How much do the electrons of U¹²⁺ repel?

The uranium ion U¹²⁺ has 80 electrons and a fixed nucleus, with H = Σᵢ(−½∇ᵢ² − 92/rᵢ) + W (continuum, nonrelativistic, atomic units), where W sums 1/rᵢⱼ over 3160 pairs. Bound ⟨W⟩ and ⟨Σ1/rᵢ⟩ in an exact ground state, of energy E.

Bounds are rounded outwards (lower ones down, upper ones up). The gap and percentages come from the printed numbers.

The Hartree–Fock determinant [Xe] 4f¹⁴ 5d¹⁰ 6s² ¹S gives E ≤ −25629. So for any number t, a lower bound L on H + tW gives, in the ground state, t⟨W⟩ ≥ L − E ≥ L + 25629. Smearing the 80 electrons to Gaussians of width s lowers their repulsion, and their difference from a screening charge (charges q shaped like exp(−r²/a²)) has a positive Coulomb energy. Dropping that square gives Onsager's inequality W ≥ Σᵢu(rᵢ) − D, with u(r) = maxₛ[Σq erf(r/√(a² + s²))/r − 1/(√(2π)s)] and D = ΣΣqq′/√(π(a² + a′²)). That leaves independent electrons, whose lowest levels we add up. At t = 0, (q, a) = (3.5, 0.022), (13.9, 0.08), (34.2, 0.24), (28, 0.66) gives D ≤ 9312.81 (the unrounded sum of self-energies near 222, 963, 1944, 474 and cross terms near 662, 560, 167, 2120, 661, 1539). At a few radii, with one term for each Gaussian and the smeared electron's self-energy last, adding the terms as rounded:

r | best s | u(r) | screened charge 92 − ru
0.01 | 0.012 | 150 + 193 + 161 + 48 − 33 = 519 | 86.8
0.03 | 0.017 | 102 + 184 + 160 + 48 − 23 = 471 | 77.9
0.1 | 0.036 | 35.0 + 124.1 + 150.5 + 47.4 − 11.1 = 345.9 | 57.4
0.3 | 0.084 | 11.7 + 46.3 + 103.1 + 44.5 − 4.7 = 200.9 | 31.7
1 | 0.31 | 3.50 + 13.90 + 34.19 + 26.53 − 1.29 = 76.83 | 15.2
3 | 1.2 | 1.17 + 4.63 + 11.39 + 9.32 − 0.33 = 26.18 | 13.5

Lower bounds on the filled levels of −½∇² − 92/r + u are 1s² −3729.79, 2s² −658.44, 2p⁶ −639.19, 3s² −173.43, 3p⁶ −163.58, 3d¹⁰ −144.72, 4s² −50.30, 4p⁶ −45.66, 4d¹⁰ −36.87, 4f¹⁴ −24.62, 5s² −16.81, 5p⁶ −14.93, 5d¹⁰ −11.57, 6s² −7.63, so E ≥ −16729.24 − 9312.81 ≥ −26043. That gap, 414 or 1.6% of the upper bound's size, gets divided by t, so t can't be small, while a large t distorts the atom.

The ground state's kinetic energy is |E| (virial theorem), so rescaling it gives the sharper 2|E| − t⟨W⟩ ≤ 2√(|E||L|). As |E| − √(|E||L|) grows with |E| here, 25629 may stand for |E|. The table shows both versions.

t | L | ⟨W⟩, plain | ⟨W⟩, rescaled
−1 | −37242 | ≤ 11613 | ≤ 10532
−0.95 | −36576 | ≤ 11524 | ≤ 10502
−0.7 | −33406 | ≤ 11110 | ≤ 10376
−0.5 | −31068 | ≤ 10878 | ≤ 10356
−0.3 | −28913 | ≤ 10947 | ≤ 10617
−0.2 | −27906 | ≤ 11385 | ≤ 11143
−0.1 | −26948 | ≤ 13190 | ≤ 13025
0.07 | −25442 | ≥ 2671 | ≥ 2676
0.15 | −24790 | ≥ 5593 | ≥ 5639
0.2 | −24404 | ≥ 6125 | ≥ 6199
0.3 | −23694 | ≥ 6450 | ≥ 6576
0.5 | −22524 | ≥ 6210 | ≥ 6410
0.7 | −21573 | ≥ 5794 | ≥ 6043

At t = −0.5, with u and D multiplied by 0.5, (q, a) = (2.7, 0.019), (10.6, 0.062), (32.6, 0.17), (34.2, 0.4) gives 0.5D ≤ 5967.70 (the unrounded sum of self-energies near 76.5, 361, 1247, 583 and cross terms near 249, 290, 130, 1077, 505, 1447) and, per electron, the lower bounds 1s² −3943.57, 2s² −825.97, 2p⁶ −815.07, 3s² −296.58, 3p⁶ −290.45, 3d¹⁰ −278.79, 4s² −138.77, 4p⁶ −135.39, 4d¹⁰ −128.98, 4f¹⁴ −120.04, 5s² −78.48, 5p⁶ −76.66, 5d¹⁰ −73.24, 5f² −68.66, so H + tW ≥ −25100.14 − 5967.70 ≥ −31068. Hence ⟨W⟩ ≤ 2(25629 − √(25629 × 31068))/(−0.5) ≤ 10356.

At t = 0.3, with u and D multiplied by 1.3, (q, a) = (4.5, 0.026), (17.3, 0.099), (35.9, 0.34), (14.2, 1.2) gives 1.3D ≤ 9385.13 (the unrounded sum of self-energies near 404, 1568, 1966, 87.1 and cross terms near 1116, 695, 78.1, 2573, 299, 600) and, per electron, the lower bounds 1s² −3645.76, 2s² −597.83, 2p⁶ −574.03, 3s² −135.30, 3p⁶ −123.89, 3d¹⁰ −102.11, 4s² −26.10, 4p⁶ −21.35, 4d¹⁰ −12.61, 5s² −3.10, 5p⁶ −1.72, 4f¹⁴ −1.32, 12 at the edge of the continuum −0.01, so H + tW ≥ −14307.92 − 9385.13 ≥ −23694. Hence ⟨W⟩ ≥ 2(25629 − √(25629 × 23694))/0.3 ≥ 6576.

So 6576 ≤ ⟨W⟩ ≤ 10356, around the determinant's 9003. The width is 42% of that value and 9.1 times the energy gap, and rescaling removed 15% of the plain interval. The virial theorem also gives 92⟨Σ1/rᵢ⟩ = ⟨W⟩ + 2|E|, so ⟨Σ1/rᵢ⟩ is between (6576 + 51258)/92 ≥ 628 and (10356 + 52086)/92 ≤ 679. The determinant has 2 × 91.4 + 2 × 21.7 + 6 × 21.7 + 2 × 8.6 + 6 × 8.5 + 10 × 8.5 + 2 × 3.9 + 6 × 3.8 + 10 × 3.6 + 14 × 3.4 + 2 × 1.8 + 6 × 1.7 + 10 × 1.5 + 2 × 0.9 ≈ 654, subshell by subshell. The ratio of repulsion to nuclear attraction, ⟨W⟩/(⟨W⟩ + 2|E|), lies between 0.112 and 0.169.